Ground-state bootstrap of a double well coupled to three harmonic modes

On the whole of ℝ⁴, with ħ = 1, H = ½(p_x² + p_y² + p_z² + p_w²) + V and
  V = (x² − 2)² + 0.5y² + 0.5x²y² + (z − y)² + 0.25(w − z)².
Bound the ground energy E₀ on both sides.

Bounds, including derived ones, are rounded outwards (lower ones down, upper ones up). Widths and growth factors come from the printed numbers, and keep two significant digits.

Expanded, V = x⁴ + 0.5x²y² − 4x² + 1.5y² − 2yz + 1.25z² − 0.5zw + 0.25w² + 4. The ground state is invariant under x → −x and (y, z, w) → (−y, −z, −w). The partial derivatives of V are
  V_x = 4x³ + xy² − 8x
  V_y = x²y + 3y − 2z
  V_z = −2y + 2.5z − 0.5w
  V_w = −0.5z + 0.5w
Stationarity, ⟨[H, O]⟩ = 0, gives
  O = xp_x: ⟨p_x²⟩ = 4⟨x⁴⟩ + ⟨x²y²⟩ − 8⟨x²⟩
  O = yp_y: ⟨p_y²⟩ = ⟨x²y²⟩ + 3⟨y²⟩ − 2⟨yz⟩
  O = zp_z: ⟨p_z²⟩ = −2⟨yz⟩ + 2.5⟨z²⟩ − 0.5⟨zw⟩
  O = wp_w: ⟨p_w²⟩ = −0.5⟨zw⟩ + 0.5⟨w²⟩
  O = yp_z − zp_y: −⟨x²yz⟩ − 2⟨y²⟩ − 0.5⟨yz⟩ − 0.5⟨yw⟩ + 2⟨z²⟩ = 0
  O = yp_w − wp_y: −⟨x²yw⟩ − 0.5⟨yz⟩ − 2.5⟨yw⟩ + 2⟨zw⟩ = 0
So E₀ = ⟨ε⟩, with ε = 3x⁴ + 1.5x²y² − 8x² + 3y² − 4yz + 2.5z² − zw + 0.5w² + 4.

Every state has ⟨O†O⟩ ≥ 0, and the ground state also has ⟨O†[H, O]⟩ ≥ 0, as O cannot lower its energy. For O = ∂_x + W, with a polynomial W, these are ⟨P⟩ ≥ 0 and ⟨N⟩ ≥ 0, where
  P = xV_x + W² − W_x, N = ½V_xx − 2WV_x + 0.5|∇W|², and likewise in the other variables.

From below:
  O = ∂_x + 0.2x: P₁ = 4x⁴ + x²y² − 7.96x² − 0.2
  O = ∂_y + 1.5y − 0.6z − 0.1w: P₂ = x²y² + 5.25y² − 3.8yz − 0.3yw + 0.36z² + 0.12zw + 0.01w² − 1.5
  O = ∂_z − 0.6y + 1.3z − 0.3w: P₃ = 0.36y² − 3.56yz + 0.36yw + 4.19z² − 1.28zw + 0.09w² − 1.3
  O = ∂_w − 0.1y − 0.3z + 0.6w: P₄ = 0.01y² + 0.06yz − 0.12yw + 0.09z² − 0.86zw + 0.86w² − 0.6
  ε − 0.5P₁ − 0.5P₂ − 0.5P₃ − 0.5P₄ = x⁴ + 0.5x²y² − 4.02x² + 0.19y² − 0.35yz + 0.03yw + 0.18z² + 0.01zw + 0.02w² + 5.8
This equals 1.7 + 0.5x²y² + Σ vᵀGv, where the positive pivots of G's Gaussian elimination show that it is a sum of squares:
  v = (x², 1), G = [1, −2.01; −2.01, 4.1], pivots ≈ 1.0, 0.060
  v = (z + w, y + w), G = [0.18, −0.175; −0.175, 0.19], pivots ≈ 0.18, 0.020
Hence E₀ ≥ 1.7.

Give weight 1 to x and y and weight 2 to z, w and each momentum. Both conditions, for all O up to a total weight, and stationarity, for products of two such O, form a semidefinite program in the moments. Its least and greatest ⟨H⟩ bound E₀, and its duals are checked exactly. The width between the bounds is relative to the zero-point energy, E₀ − min V ≈ 3.88.

constraints | free moments | lower | upper | width | seconds
⟨V⟩ with position moments only | 10 | 0 | none | — | 0.06
weight 2, without ⟨O†[H, O]⟩ ≥ 0 | 9 | 1.88 | none | — | 0.09
weight 2 (12 operators) | 9 | 1.88 | 4.94 | 0.79 | 0.1
weight 3 (28 operators) | 34 | 3.67 | 4.83 | 0.30 | 0.3
weight 4 (72 operators) | 75 | 3.8764 | 3.944 | 0.017 | 3
weight 5 (144 operators) | 214 | 3.88116 | 3.910 | 0.0074 | 50

Trial states give E₀ ≤ 4.02 (Hartree product) and E₀ ≤ 3.88141 (26 oscillator states a variable). The bootstrap's upper bound passes the first at weight 4.

With constraints left out at weight 4, each bound's distance from the opposite end of the best interval, [3.88116, 3.88141], grows by the factor in brackets:

restriction | lower | upper
momenta appear in no product | 3.27 (×120) | 4.87 (×16)
no O above weight 2 mixes variables | 3.804 (×15) | 4.35 (×7.5)
⟨O†[H, O]⟩ ≥ 0 only to weight 3, stationarity kept | 3.67 (×42) | 4.83 (×15)
no O of weight 4 acts on z | 3.868 (×2.7) | 4.08 (×3.2)
no O of weight 4 acts on w | 3.869 (×2.5) | 4.02 (×2.2)

The same constraints bound other means. The further columns are uncertified.

mean of | certified at weight 4 | a loose optimum at weight 2, without ⟨O†[H, O]⟩ ≥ 0 | Hartree product state
x² | [1.51, 1.63] | 2.015 | 1.55
y² | [0.2803, 0.2872] | 0.42 | 0.23
z² | [0.4232, 0.4273] | 0.51 | 0.32
w² | [0.8303, 0.8330] | 0.89 | 0.71
x²y² | [0.409, 0.436] | 0 within 10⁻⁴ | 0.36
zw | [0.1716, 0.1748] | 0.24 | 0 within 10⁻⁴
yw | [0.0699, 0.0734] | 0.15 | 0 within 10⁻⁴
x⁴ | [3.23, 3.55] | 4.062 | 3.34
p_x² | [1.25, 1.62] | 0.12 | 1.33

The loose optimum has ⟨x⁴⟩/⟨x²⟩² = 1.00, as if |x| took a single value, while the true ratio is in [1.21, 1.56]. The covariance of x² and y² is in [−0.060, 0.013], which leaves its sign open. O = x − 0.13x³ − 0.01xy² has zero mean, ⟨O[H, O]⟩ ≤ 0.155 and ⟨O²⟩ ≥ 0.8065, so E₁ − E₀ ≤ 0.193 (diagonalization gives 0.120).